Density-matrix bounds for H₂PPH⁻ as it twists about P1–P2, (6e, 6o)

The model geometry is Cs, with these bond lengths in Å: P1–P2 2.17; P1–H1 1.44; P2–H2, P2–H3 1.45. Angles: H2–P2–P1 105°, H1–P1–P2 91°. Dihedral: H2–P2–P1–H1 −133°. From there the two halves turn rigidly about P1–P2, until the dihedral H1–P1–P2–H2 is θ = 0°, 30°, 60°, 90°, 120°, 150° and 180°. At each point H is the Coulomb Hamiltonian of 6 electrons in the 6 natural orbitals of a singlet CASSCF/def2-SVP solution, with 14 inner orbitals kept full. This finite model is defined by its integrals in double precision, and its lower bounds say nothing about the continuum.

Orbitals at 120° (main atomic weights):
1: σ(P1–P2); P1 3p 43%, P2 3p 37%
2: σ(P1–H1, P2–H3); P2 3p 34%, H3 1s 24%, P1 3p 23%
3: σ(P1–H1, P2–H3); H1 1s 30%, H3 1s 25%, P1 3p 25%
4: σ*(P2–H3); H3 1s 30%, P2 3p 26%, P1 3p 17%
5: σ*(P1–H1); P1 3p 33%, H1 1s 30%, P2 3p 10%
6: σ*(P1–P2); P1 3p 42%, P2 3p 36%

E(θ) is H's lowest singlet eigenvalue, in millihartree (mEh) from −682.968 hartree. The correlation energy will mean its depth below the restricted Hartree–Fock solution of H that is reached from Φ, the closed-shell determinant of these orbitals with most weight in that state. How do the lower bounds hold up along this path, and do MP2 or coupled cluster fall below them?

Energy bounds are rounded outwards (lower ones down, upper ones up), and MP2, CCSD and CCSD(T) energies towards E. The bounds' gaps, and the percentages that follow, come from the printed numbers.

⟨H⟩ is linear in the one- and two-electron density matrices (the moments), so its minimum under conditions that every state obeys is a lower bound, here certified in interval arithmetic. The minimizing moments are called the optimum. With annihilators a, occupations n = a†a and their total N, ⟨B†B⟩ ≥ 0 for any linear combination B of monomials aa (D), a†a† (Q) or a†a (G). For aaa (T1) or a†aa (T2), the three-electron terms cancel in ⟨B†B + BB†⟩ ≥ 0. The moments are spin-invariant, and obey the sum rules ⟨X(N − 6)⟩ = ⟨XS_z⟩ = 0 for X = 1 or a†a.

Full CI gives the trial state Ψ, which is numerically exact, so the gaps below are the lower bounds' own slack.
θ | natural occupations | weight of Φ | correlation energy | E ≤
0° | 1.98 1.98 1.98 0.02 0.02 0.02 | 0.97 | 40.8 | −44.047
30° | 1.98 1.98 1.98 0.02 0.02 0.02 | 0.97 | 40.9 | −49.814
60° | 1.98 1.98 1.98 0.03 0.02 0.02 | 0.97 | 41.3 | −50.687
90° | 1.98 1.98 1.97 0.03 0.02 0.02 | 0.97 | 41.8 | −45.789
120° | 1.98 1.98 1.97 0.03 0.02 0.02 | 0.97 | 41.6 | −41.525
150° | 1.98 1.98 1.98 0.02 0.02 0.02 | 0.97 | 40.9 | −42.990
180° | 1.98 1.98 1.98 0.02 0.02 0.02 | 0.97 | 40.4 | −47.939

Lower bounds, with each gap as a share of the correlation energy:
θ | DQ | DQG | DQG+T1 | DQG+T1+T2
0° | −83.3 (96%) | −45.421 (3.4%) | −44.137 (0.22%) | −44.053 (0.015%)
30° | −91.5 (102%) | −51.282 (3.6%) | −49.937 (0.30%) | −49.824 (0.024%)
60° | −96.0 (110%) | −52.481 (4.3%) | −50.883 (0.47%) | −50.700 (0.031%)
90° | −93.9 (115%) | −47.91 (5.1%) | −46.048 (0.62%) | −45.804 (0.036%)
120° | −88.5 (113%) | −43.74 (5.3%) | −41.785 (0.63%) | −41.540 (0.036%)
150° | −85.0 (103%) | −44.758 (4.3%) | −43.159 (0.41%) | −43.001 (0.027%)
180° | −86.5 (95%) | −49.267 (3.3%) | −48.032 (0.23%) | −47.946 (0.017%)
mean seconds | 0.05 | 0.1 | 0.2 | 1.2

Next is the DQG optimum, uncertified. An eigenvalue is the least value of a condition's mean square over B with coefficients of norm 1 (– if above −10⁻⁵).
θ | DQG gap | largest difference from Ψ's occupations | T1 eigenvalue | T2 eigenvalue | gap closed by T1
0° | 1.374 | 0.0018 | −0.0018 | −0.0028 | 93%
30° | 1.468 | 0.0020 | −0.0018 | −0.0029 | 92%
60° | 1.794 | 0.0024 | −0.0021 | −0.0035 | 89%
90° | 2.121 | 0.0028 | −0.0025 | −0.0039 | 88%
120° | 2.215 | 0.0030 | −0.0026 | −0.0040 | 88%
150° | 1.768 | 0.0024 | −0.0022 | −0.0035 | 90%
180° | 1.328 | 0.0020 | −0.0018 | −0.0028 | 93%

At 120°, where the DQG gap is largest in mEh, Ψ has the leading weights |222000⟩ 0.968, |211110⟩ 0.0067, |220200⟩ 0.0033 (digits are occupations of that point's natural orbitals, in order). The DQG optimum violates T1, for example on orbitals 1 [σ(P1–P2)], 2, 3 [σ(P1–H1, P2–H3)] and 5 [σ*(P1–H1)]. Take B₁ = a₅↑a₃↑a₂↑ and B₂ = a₅↑a₃↑a₁↑ (braces are anticommutators).
rounded mean of | Ψ | DQG
{B₁†, B₁} = n₂↑n₃↑n₅↑ + (1−n₂↑)(1−n₃↑)(1−n₅↑) = 1 − n₂↑ − n₃↑ − n₅↑ + n₂↑n₃↑ + n₂↑n₅↑ + n₃↑n₅↑ | 0.0021 | 0.0023
{B₂†, B₂} = n₁↑n₃↑n₅↑ + (1−n₁↑)(1−n₃↑)(1−n₅↑) | 0.0028 | 0.0012
{B₁†, B₂} = [n₃↑n₅↑ − (1−n₃↑)(1−n₅↑)]a†₂↑a₁↑ = −(1 − n₃↑ − n₅↑)a†₂↑a₁↑ | −0.0017 | −0.0024
In the last column the cross term's size exceeds the Cauchy–Schwarz limit √(0.0023×0.0012) = 0.0017. For B = B₁ + B₂, ⟨B†B + BB†⟩ = 0.0023 + 0.0012 − 2×0.0024 = −0.0013, against 0.0015 in Ψ. Alone, this 2×2 block gives E ≥ −43.71, closing 1.4% of the gap.

That optimum also violates T2, for example on orbitals 1 [σ(P1–P2)], 2 [σ(P1–H1, P2–H3)] and 6 [σ*(P1–P2)]. Take B₁ = a†₁↓a₆↑a₂↑ and B₂ = a†₁↓a₆↑a₁↑.
rounded mean of | Ψ | DQG
{B₁†, B₁} = (1−n₁↓)n₂↑n₆↑ + n₁↓(1−n₂↑)(1−n₆↑) = n₁↓ − n₁↓n₂↑ − n₁↓n₆↑ + n₂↑n₆↑ | 0.0113 | 0.0095
{B₂†, B₂} = n₁↑(1−n₁↓)n₆↑ + (1−n₁↑)n₁↓(1−n₆↑) | 0.0033 | 0.0023
{B₁†, B₂} = [(1−n₁↓)n₆↑ − n₁↓(1−n₆↑)]a†₂↑a₁↑ = −(n₁↓ − n₆↑)a†₂↑a₁↑ | 0.0053 | 0.0053
In the last column the cross term's size exceeds the Cauchy–Schwarz limit √(0.0095×0.0023) = 0.0047. For B = B₁ − 2B₂, ⟨B†B + BB†⟩ = 0.0095 + 4×0.0023 − 4×0.0053 = −0.0025, against 0.0033 in Ψ. Alone, this 2×2 block gives E ≥ −43.71, closing 1.4% of the gap.

At 180°, Ψ has the leading weights |222000⟩ 0.969, |202200⟩ 0.0051, |220020⟩ 0.0050. The DQG optimum violates T1, for example on orbitals 1 [σ(P1–P2)], 2 [σ(P2–H3)], 3 [σ(P1–H1)], 4 [σ*(P2–H3)] and 5 [σ*(P1–H1)]. Take B₁ = a₄↑a₃↑a₁↑, B₂ = a₅↑a₂↑a₁↑ and B₃ = a₄↑a₂↑a₁↑.
rounded mean of | Ψ | DQG
{B₁†, B₁} = n₁↑n₃↑n₄↑ + (1−n₁↑)(1−n₃↑)(1−n₄↑) = 1 − n₁↑ − n₃↑ − n₄↑ + n₁↑n₃↑ + n₁↑n₄↑ + n₃↑n₄↑ | 0.00745 | 0.00695
{B₂†, B₂} = n₁↑n₂↑n₅↑ + (1−n₁↑)(1−n₂↑)(1−n₅↑) | 0.00734 | 0.00624
{B₃†, B₃} = n₁↑n₂↑n₄↑ + (1−n₁↑)(1−n₂↑)(1−n₄↑) | 0.00199 | 0.00127
{B₁†, B₂} = [n₁↑ + (1−n₁↑)]a†₃↑a†₄↑a₅↑a₂↑ = a†₃↑a†₄↑a₅↑a₂↑ | 0.00062 | 0.00029
{B₁†, B₃} = [n₁↑n₄↑ − (1−n₁↑)(1−n₄↑)]a†₃↑a₂↑ = −(1 − n₁↑ − n₄↑)a†₃↑a₂↑ | 0.00303 | 0.00273
{B₂†, B₃} = [n₁↑n₂↑ − (1−n₁↑)(1−n₂↑)]a†₅↑a₄↑ = −(1 − n₁↑ − n₂↑)a†₅↑a₄↑ | −0.00151 | −0.00208
For B = B₁ − B₂ − 3B₃, the last column gives ⟨B†B + BB†⟩ = 0.00695 + 0.00624 + 9×0.00127 − 2×0.00029 − 6×0.00273 − 6×0.00208 = −0.00482, against 0.00422 in Ψ. Alone, this 3×3 block, the better of two tried, gives E ≥ −49.246, closing 1.6% of the gap.

MP2, CCSD (iterated from the CISD amplitudes) and CCSD(T) are floating-point values for the same H, on the restricted Hartree–Fock solution that Φ relaxes to.
θ | HOMO–LUMO gap (hartree) | MP2 | CCSD | CCSD(T)
0° | 0.85 | −29.8 | −44.028 | −44.039
30° | 0.84 | −35.6 | −49.790 | −49.805
60° | 0.84 | −36.4 | −50.651 | −50.674
90° | 0.84 | −31.3 | −45.743 | −45.773
120° | 0.84 | −27.1 | −41.477 | −41.508
150° | 0.86 | −28.8 | −42.958 | −42.979
180° | 0.86 | −33.9 | −47.918 | −47.931
All the values shown lie above the upper bounds, and so above E.

One point's lower bound and another's upper bound enclose E(120°) − E(60°), which the trial energies put at 9.162.
conditions | at least | at most | width over that
DQG | −43.74 − (−50.687) = 6.947 | −41.525 − (−52.481) = 10.956 | 44%
DQG+T1 | −41.785 − (−50.687) = 8.902 | −41.525 − (−50.883) = 9.358 | 5.0%
DQG+T1+T2 | −41.540 − (−50.687) = 9.147 | −41.525 − (−50.700) = 9.175 | 0.31%
DQG+T1 proves that 60° is the lowest of these points in this orbital space, whereas DQG cannot rule out 30°.